The best shape of cluster for the attractive Hubbard model on the square lattice with flux π at n = 1

Spin-½ electrons move on an infinite two-dimensional lattice with sites A and B in each cell. Each cell's bonds, with the far end's cell offset in brackets, are of two types:
  α: A–B, B–A(1,0), with t = 1
  β: A–A(0,1), with t = 1; B–B(0,1), with t = −1
Each site has four bonds.

  H = −Σ_bonds t T_ij + Σ_sites (U/2) q_i²,

with T_ij = Σ_σ (c†_iσ c_jσ + h.c.) and q_i = n_i − 1. Here U = −1. There is n = 1 electron per site, and e is the ground-state energy per site.

Which of these clusters of six sites gives the highest lower bound on e? Sites are named by position, so B10 is site B of cell (1,0).
  (a) A00 B00 A01 A10 B10 A20
  (b) A00 B00 A01 A02 A03 A04
  (c) A00 B00 B01 A11 B11 A21
  (d) A00 B00 A01 A10 B10 B11
  (e) A00 B00 B01 B02 A10 B10
  (f) A01 B01 A10 A11 B11 A12
  (g) A00 B00 A01 B01 B02 A11
  (h) A00 B00 A01 B01 A02 B02
  (i) A00 B00 A01 B01 A10 A11

Bounds are rounded outwards (lower ones down, upper ones up), and a tiny safety margin can shift even round values. Gaps come from the printed numbers.

Averaging a ground state over the lattice's symmetries keeps its energy and gives equivalent terms equal means. All sites are equivalent. Symmetries may change signs of c, so within a type a hopping on a bond of opposite t counts with a minus sign. So if a cluster operator h has the same total coefficient, for each type of term, as one cell of H, then 2e = ⟨h⟩, which is at least the lowest level λ of h over all sectors of particle number and Sᶻ. Particle–hole symmetry makes a chemical potential unnecessary. A cluster's means refer to the lowest state of h, or to a mixture if there are several. A cell has two α bonds and two β bonds, so with the sites numbered as listed, equal weights are:
cluster | bonds | shape | weight of a bond (α, β) | of a site
(a) | α 12 24 45 56, β 13 | path | 1/2, 2 | 1/3
(b) | α 12, β 13 34 45 56 | path | 2, 1/2 | 1/3
(c) | α 12 34 45 56, β 23 | path | 1/2, 2 | 1/3
(d) | α 12 24 45, β 13 56 | path | 2/3, 1 | 1/3
(e) | α 12 25 56, β 23 34 | tree | 2/3, 1 | 1/3
(f) | α 12 24 45, β 34 46 | tree | 2/3, 1 | 1/3
(g) | α 12 34 46, β 13 24 45 | 4-ring, two dangling sites | 2/3, 2/3 | 1/3
(h) | α 12 34 56, β 13 24 35 46 | two 4-rings | 2/3, 1/2 | 1/3
(i) | α 12 25 34 46, β 13 24 56 | two 4-rings | 1/2, 2/3 | 1/3

Upper bounds come from trial states. Uncorrelated sites, filled at random so as to minimize just the on-site terms, have energy −0.5. A Hartree–Fock state with no appreciable local spins and about equal densities on all sites gives e ≤ −2.1660. Separate strips holding 7/8 of the bonds, in matrix-product states of bond dimension 50, give e ≤ −1.9733. A gap is the distance from a lower bound to −2.1660, relative to the energy −0.5 + 2.1660 = 1.6660 gained over the uncorrelated sites.

N lists the particle numbers in one optimal mixture, with uncertified probabilities.
cluster | equal weights | optimized weights | gap | N | seconds
(a) | −3.4318 | −3.0695 | 54% | 5 (0.082), 6 (0.835), 7 (0.083) | 0.6
(b) | −3.4318 | −3.0695 | 54% | 5 (0.08), 6 (0.84), 7 (0.08) | 0.6
(c) | −3.1821 | −2.9909 | 50% | 4 (0.01), 5 (0.04), 6 (0.90), 7 (0.04), 8 (0.01) | 0.6
(d) | −3.1889 | −3.0688 | 54% | 6 | 0.3
(e) | −3.0064 | −2.6751 | 31% | 5 (0.082), 6 (0.835), 7 (0.083) | 0.7
(f) | −2.6425 | −2.2656 | 6.0% | 3 (0.085), 4 (0.194), 5 (0.144), 6 (0.187), 7 (0.144), 8 (0.194), 9 (0.043), others (0.009) | 0.5
(g) | −2.5851 | −2.2656 | 6.0% | 3 (0.169), 4 (0.145), 5 (0.057), 6 (0.316), 7 (0.070), 8 (0.146), 9 (0.096), others (0.001) | 0.5
(h) | −2.8696 | −2.7102 | 33% | 5 (0.107), 6 (0.779), 7 (0.107), others (0.007) | 0.3
(i) | −2.8696 | −2.7102 | 33% | 4 (0.019), 5 (0.035), 6 (0.891), 7 (0.035), 8 (0.020) | 0.2

Clusters (f) and (g) tie for best after optimization, while with equal weights (g) is best. More bonds do not settle it: (h) has 7, against 5 in (f). Reweighting helps (f) most, by 0.3769.

The weights of (b) round to
  h = −2 T_12 − 1.7 T_13 − 0.19 T_34 − 0.11 T_45 − 0.79 q_1² − 0.12 q_2² − 0.06 q_3² − 0.04 q_4² + 0.01 q_5².
With 0, 1, 2, … electrons the lowest levels are about −1.00, −3.21, −5.81, −5.96, −6.139, −6.139, −6.139, −6.139, −6.139, −5.96, −5.81, −3.21, −1.00. The proved minimum gives e ≥ −6.1394/2 = −3.0697. A separate certificate, not shown, has less rounded coefficients, and its own minimum over all particle numbers gives −3.0695.

For (f), h is the sum over rows of the coefficient times the average of the operators.
operators | equal share | mean at equal shares (uncertified) | optimized coefficient, rounded
T_ij on α bonds, total −2:
  T_12 | 1/3 | 1.90 | 0
  T_24 | 1/3 | 0.57 | −1
  T_45 | 1/3 | 0.80 | −1
q_i², total −1:
  q_1² | 1/6 | 0.56 | 0
  q_2² | 1/6 | 0.55 | 0
  q_3², q_6² | 1/3 | 0.70 | 0
  q_4² | 1/6 | 0.52 | −1
  q_5² | 1/6 | 0.85 | 0
The terms that leave no choice add −2(T_34 + T_46)/2.
The levels are about −1.00, −2.56, −4.531, −4.531, −4.531, −4.531, −4.531, −4.531, −4.531, −4.531, −4.531, −2.56, −1.00. The proved minimum gives e ≥ −4.5312/2 = −2.2656. Equal weights let ⟨T_12⟩ exceed ⟨T_24⟩ by 1.33, and the optimum brings both to about 0.99. Site 1 ends up unused.

The gap 0.0996 of (f) splits among the terms of H by the difference of their uncertified means (each T as on the first bond of its type):
term | coefficient per site | mean in the bound | in the best trial state | part of the gap
T_ij on α bonds | −1 | 0.9923 | 0.9581 | 0.0342
T_ij on β bonds | −1 | 0.9923 | 0.9580 | 0.0343
q_i² | −0.5 | 0.5620 | 0.5000 | 0.0310
These approximate parts add up to 0.0995.

Two shapes can share H, each adding its own λ. Pairing (f) with (a), (b), (c), (d), (e), (g), (h) or (i) gains nothing at this precision.

Result: −2.2656 ≤ e ≤ −2.1660, a gap of 6.0%. The lower bound comes from cluster (f), as worked above.

With U set to zero, the optimized bounds become (a) −2.8094, (b) −2.8094, (c) −2.7321, (d) −2.8094, (e) −2.4143, (f) −2.0001, (g) −2.0001, (h) −2.4495 and (i) −2.4495, so the lead is unchanged.